A Schur complement for the spin-3/2 XXZ model on a graph of six sites and 15 bonds

The bonds ⟨ij⟩ are 1–2, 1–3, 1–4, 1–5, 1–6, 2–3, 2–4, 2–5, 2–6, 3–4, 3–5, 3–6, 4–5, 4–6, 5–6. H = Σ J [Δ SᵢᶻSⱼᶻ − SᵢˣSⱼˣ − SᵢʸSⱼʸ], in the sector whose total Sᶻ is N below its maximum. Enclose the lowest eigenvalue E₀ for
  (a) N = 9; J = 4; Δ = −1/2
  (b) N = 9; J = 4; Δ = −2

Bounds, including intermediate ones, are rounded outwards (lower ones down, upper ones up). Percentages come from the rounded numbers as printed.

(a) Label each site by its number m of steps down from Sᶻ = 3/2, and write each coefficient as ψ times the root of the product of the binomial coefficients C(3, m). No off-diagonal element is positive, so by Perron–Frobenius some ground state is nonnegative and has every symmetry. Up to the site permutations (1 2 3 4 5 6) and (1 2), and flipping all spins, the amplitudes (with their weights) are ψ₁ on 333000 (20), ψ₂ on 332100 (1620), ψ₃ on 331110 (3240), ψ₄ on 322110 (14580), ψ₅ on 321111 (14580), ψ₆ on 222111 (14580). The weight w counts the configurations that share an amplitude, times that product. H is symmetric for the squared norm Σ wψ², and ⟨H⟩ = Σ wψ(Hψ)/Σ wψ². On the amplitudes, H acts as
  (Hψ)₁ = (27/2)ψ₁ − 162ψ₂
  (Hψ)₂ = −2ψ₁ − (45/2)ψ₂ − 48ψ₃ − 72ψ₄
  (Hψ)₃ = −24ψ₂ − (21/2)ψ₃ − 72ψ₄ − 36ψ₅
  (Hψ)₄ = −8ψ₂ − 16ψ₃ − (101/2)ψ₄ − 48ψ₅ − 18ψ₆
  (Hψ)₅ = −8ψ₃ − 48ψ₄ − (69/2)ψ₅ − 48ψ₆
  (Hψ)₆ = −18ψ₄ − 48ψ₅ − (141/2)ψ₆

Single out ψ₆, which has the lowest diagonal entry. Call its index a, and write Hₐₖ for the coefficient of ψₖ in (Hψ)ₐ. The block Q of the other amplitudes has no positive off-diagonal element. So for any positive vector u, it exceeds the diagonal matrix of the ratios dₖ = (Qu)ₖ/uₖ by a sum of squares. Eliminating those amplitudes then proves H ≥ E, if E is below every dₖ and Σₖ HₐₖHₖₐ/(dₖ − E) ≤ Hₐₐ − E. With u = (12, 11, 11, 10, 10) the ratios are −135, −3039/22, −2919/22, −1249/10, −913/10, and E = −139.84 passes:
  324/(−1249/10 + 139.84) + 2304/(−913/10 + 139.84) ≤ 69.1528 ≤ −70.5 + 139.84 = 69.34.

For an upper bound, ψ = (1, 1, 1, 1, 1, 1) has Hψ = (−297/2, −289/2, −285/2, −281/2, −277/2, −273/2) and ⟨H⟩ = (−2970 − 234090 − 461700 − 2048490 − 2019330 − 1990170)/(20 + 1620 + 3240 + 14580 + 14580 + 14580) = −4725/34 ≤ −138.9705. Second-order perturbation theory, Hₐₐ − Σₖ HₐₖHₖₐ/(Hₖₖ − Hₐₐ), gives −141/2 − 81/5 − 64 = −150.7, provably too low.

Hence −139.84 ≤ E₀ ≤ −138.9705, a gap of 0.62% of the trial energy's depth below the best unsymmetrized configuration (at 3/2). Numerically (uncertified) E₀ ≈ −139.0377, so the lower bound has 92% of the slack.

(b) Now
  (Hψ)₁ = 54ψ₁ − 162ψ₂
  (Hψ)₂ = −2ψ₁ + 6ψ₂ − 48ψ₃ − 72ψ₄
  (Hψ)₃ = −24ψ₂ + 12ψ₃ − 72ψ₄ − 36ψ₅
  (Hψ)₄ = −8ψ₂ − 16ψ₃ − 34ψ₄ − 48ψ₅ − 18ψ₆
  (Hψ)₅ = −8ψ₃ − 48ψ₄ − 24ψ₅ − 48ψ₆
  (Hψ)₆ = −18ψ₄ − 48ψ₅ − 66ψ₆

Single out ψ₆. With u = (1, …, 1) the ratios are −108, −116, −120, −106, −80, and E = −128.32 passes:
  324/(−106 + 128.32) + 2304/(−80 + 128.32) ≤ 62.1983 ≤ −66 + 128.32 = 62.32.

With u = (29, 32, 34, 35, 37) the ratios are −3618/29, −2009/16, −2106/17, −538/5, −2840/37, and E = −127.57 passes:
  324/(−538/5 + 127.57) + 2304/(−2840/37 + 127.57) ≤ 61.5669 ≤ −66 + 127.57 = 61.57.

For an upper bound, ψ = (7, 8, 8, 9, 9, 10) has Hψ = (−918, −998, −1068, −1110, −1192, −1254) and ⟨H⟩ = (−128520 − 12934080 − 27682560 − 145654200 − 156414240 − 182833200)/(980 + 103680 + 207360 + 1180980 + 1180980 + 1458000) ≤ −127.2142. Second-order perturbation theory gives −66 − 81/8 − 384/7 ≈ −130.982, provably too low.

Hence −127.57 ≤ E₀ ≤ −127.2142, a gap of 0.27% of the trial energy's depth below the best unsymmetrized configuration (at 6). Numerically E₀ ≈ −127.3134, so the lower bound has 72% of the slack.